Weighted clusters for the spin-1/2 XY model on the square-kagome lattice with the short diagonals of its octagons, J = (0.2, 1, 1, 1), Δ = 0

Spins 1/2 sit on the infinite square-kagome lattice with the short diagonals of its octagons. Its 2D cell has six sites (A1, A2, B1 to B4), and B2(1,0) is B2 shifted by (1,0) cells. Each cell's 20 bonds form four symmetry classes:
class 1, J₁ = 0.2: A1–B1, A1–B2, A1–B3, A1–B4, A2–B1, A2–B2(1,0), A2–B3(1,−1), A2–B4(0,−1) (making a connected net)
class 2, J₂ = 1: B1–B2, B1–B4(0,−1), B2–B3(0,−1), B3–B4 (making squares)
class 3, J₃ = 1: A1–A2, A1–A2(−1,0), A1–A2(0,1), A1–A2(−1,1) (short diagonals, making a connected net)
class 4, J₄ = 1: B1–B2(1,0), B1–B4, B2–B3, B3–B4(−1,0) (short diagonals, making squares)
H = Σ J (SˣᵢSˣⱼ + SʸᵢSʸⱼ + Δ SᶻᵢSᶻⱼ) counts each bond once, with Δ = 0 and ħ = 1. Bound the ground-state energy per site, e.

Bounds are rounded outwards (lower ones down, upper ones up). Gaps and percentages come from the printed numbers.

Let t₁, t₂, t₃, t₄ be the means of ⟨SˣSˣ + SʸSʸ⟩ over each class and z₁, z₂, z₃, z₄ those of ⟨SᶻSᶻ⟩ over each class. Then e = (4/15)t₁ + (2/3)t₂ + (2/3)t₃ + (2/3)t₄. One bond splits by its total Sᶻ, with levels −0.1, 0.1, 0 in class 1; −0.5, 0.5, 0 in classes 2, 3 and 4. Term by term, e ≥ −(4/3) × 0.1 − 2 × 0.5 > −1.1334.

Any state bounds e from above. These repeat a unit along the given cell vectors, perhaps with commuting or disjoint gates on top, so that interval arithmetic can evaluate them on the infinite lattice.
optimized unit | repeated by | e ≤
six unentangled spins | (1,0) (0,1) | −0.5 + 10⁻⁶
six spins with 20 commuting gates exp(−iθSᶻSᶻ), one a bond, in local axes | (1,0) (0,1) | −0.5399
one 16-site and one 8-site cluster | (2,0) (0,2) | −0.5320
one 16-site and one 8-site cluster joined by five 4-site gates | (2,0) (0,2) | −0.5447

For Anderson's cluster bound, spread one cell's total couplings, 1.6 for t₁, 4 for t₂, 4 for t₃, 4 for t₄, 0 for z₁, 0 for z₂, 0 for z₃ and 0 for z₄, over the matching terms in a cluster, to make an operator W. Averaged over its symmetry copies, ⟨W⟩ = 6e in the ground state, so e ≥ λ/6 for its lowest eigenvalue λ. The weights can be tuned, and other terms added with weights that cancel over equivalent places, since neither changes that average. These are five of 38 clusters tried with tuned weights, each the best trade-off of bound and simplicity in its size range, except IV, picked as a weaker contrast:
I, a class-2 bond with four of its nine neighbours and one further site: B1, B2, A2, A2(−1,0), A1(0,−1), B1(−1,0), B2(1,0)
II, a class-1 bond with seven of its nine neighbours: A1, B1, B2, B4, B3, A2, B4(0,−1), A2(−1,0), B2(1,0)
III, a class-1 bond with eight of its nine neighbours and two further sites: A1, B1, B2, B4, B3, A2, B4(0,−1), A2(−1,0), B2(1,0), A2(0,1), B3(0,−1), A1(0,−1)
IV, a triangle with six of its ten neighbours and three further sites: A1, B1, B4, A2, A2(0,1), A1(1,0), B2(1,0), B3(1,0), B2, B3, B1(1,0), B4(1,0)
V, a triangle with its ten neighbours and one further site: A1, B1, B2, A2, A2(−1,0), A1(0,−1), B3(0,−1), B4(0,−1), B3, B4, B1(−1,0), B2(1,0), A2(0,1), A2(−1,1)

The table has certified lower bounds on e, with the number of free weights in brackets. The gap is from a row's best bound to the best trial state's energy, relative to that energy's magnitude, 0.5447.
cluster | sites | bonds by class | equal weights | tuned weights | added pair terms | added four-site terms | gap | seconds
I | 7 | 4+1+2+2 | −0.7078 | −0.7077 (2) | −0.7077 (4) | none free | 30% | 0.3
II | 9 | 8+3+2+3 | −0.6628 | −0.6445 (24) | −0.6411 (42) | not run | 18% | 0.8
III | 12 | 12+5+5+3 | −0.6359 | −0.6086 (42) | −0.6016 (92) | not run | 10% | 13
IV | 12 | 12+4+4+6 | −0.6622 | −0.6551 (8) | −0.6551 (12) | not run | 20% | 0.9
V | 14 | 14+5+6+4 | −0.6206 | −0.5963 (24) | −0.5941 (54) | not run | 9.1% | 51
On V, tuned weights close 32% of the gap from −0.6206 and added pair terms 2.9%. The 9 sites of II beat the 12 of IV by 0.014.

Number the sites of IV from 1 to 12. Each row's terms share its weight evenly.
for | terms | equal weight | mean in a ground state of that W | tuned weight
t₁ | 1–2, 1–3, 6–7, 6–8 | 8/15 | 0.004 | 0.8
t₁ | 1–9, 1–10, 6–11, 6–12 | 8/15 | −0.006 | 0.3
t₁ | 2–4, 3–5, 4–7, 5–8 | 8/15 | −0.007 | 0.5
t₂ | 2–9, 3–10, 7–11, 8–12 | 4 | −0.380 | 4
t₃ | 1–4, 1–5, 4–6, 5–6 | 4 | −0.353 | 4
t₄ | 2–3, 7–8 | 4/3 | −0.272 | 2.4
t₄ | 2–7, 3–8 | 4/3 | −0.207 | 2
t₄ | 9–10, 11–12 | 4/3 | −0.296 | −0.4
z₁ | 1–2, 1–3, 6–7, 6–8 | 0 | 0.0001 | 0
z₁ | 1–9, 1–10, 6–11, 6–12 | 0 | −0.0003 | 0
z₁ | 2–4, 3–5, 4–7, 5–8 | 0 | −0.0004 | 0
z₂ | 2–9, 3–10, 7–11, 8–12 | 0 | −0.140 | 0
z₃ | 1–4, 1–5, 4–6, 5–6 | 0 | −0.125 | 0
z₄ | 2–3, 7–8 | 0 | −0.061 | −0.6
z₄ | 2–7, 3–8 | 0 | −0.034 | 0
z₄ | 9–10, 11–12 | 0 | −0.082 | 0.6
Equal weights let t₄ be −0.296 on 9–10 but −0.207 on the equivalent 2–7. Tuning gives these two terms the weights −0.20 and 1.0, and both means become −0.239 in a mixture of the tuned W's lowest states. For total Sᶻ = 0, 1, 2, 3, 4, W's lowest levels are −3.9302, −3.7617, −3.3583, −2.9407, −2.1743, and no other sector goes below the least of them. With these rounded weights, interval Cholesky factorization proves W ≥ −3.9302, so e ≥ −0.6551.

The best lower bound is the table's entry for V with added pair terms, whose certificate isn't printed. So −0.5941 ≤ e ≤ −0.5447, which is 0.0447 to 0.0941 below the unentangled state's −0.5.
uncertified mean | optimum of cluster V | best trial state | difference × coefficient in e
t₁ | −0.0018 | 0.0000 | 0.0005
t₂ | −0.2926 | −0.2726 | 0.0133
t₃ | −0.3036 | −0.2720 | 0.0211
t₄ | −0.2941 | −0.2726 | 0.0143
z₁ | −0.0001 | 0.0000 | 0.0000
z₂ | −0.0541 | −0.0409 | 0.0000
z₃ | −0.0574 | −0.0407 | 0.0000
z₄ | −0.0519 | −0.0409 | 0.0000
The last column adds up to 0.0492, which differs from cluster V's gap of 0.0494 owing to rounding.

Retuning cluster III, without added terms, at other values of Δ gives these bounds, beside some of its uncertified means:
Δ | e ≥ | z₁ | z₂ | z₃ | z₄
−0.6 | −0.5381 | 0.01 | −0.04 | −0.06 | −0.05
−0.4 | −0.5594 | 0.003 | −0.04 | −0.07 | −0.06
−0.2 | −0.5830 | 0.001 | −0.05 | −0.07 | −0.06
0.2 | −0.6362 | −0.001 | −0.06 | −0.09 | −0.07
0.4 | −0.6659 | −0.002 | −0.06 | −0.09 | −0.08
0.8 | −0.7348 | −0.003 | −0.08 | −0.12 | −0.09
Used as a trial state at another Δ, the original ground state has energy e + ((4/15)z₁ + (2/3)z₂ + (2/3)z₃ + (2/3)z₄)(Δ), which can't be below that row's bound. Since e ≤ −0.5447, Δ = 0.8 gives (4/15)z₁ + (2/3)z₂ + (2/3)z₃ + (2/3)z₄ ≥ (−0.7348 + 0.5447)/0.8 ≥ −0.238 and Δ = −0.6 gives (4/15)z₁ + (2/3)z₂ + (2/3)z₃ + (2/3)z₄ ≤ (−0.5381 + 0.5447)/(−0.6) ≤ −0.011.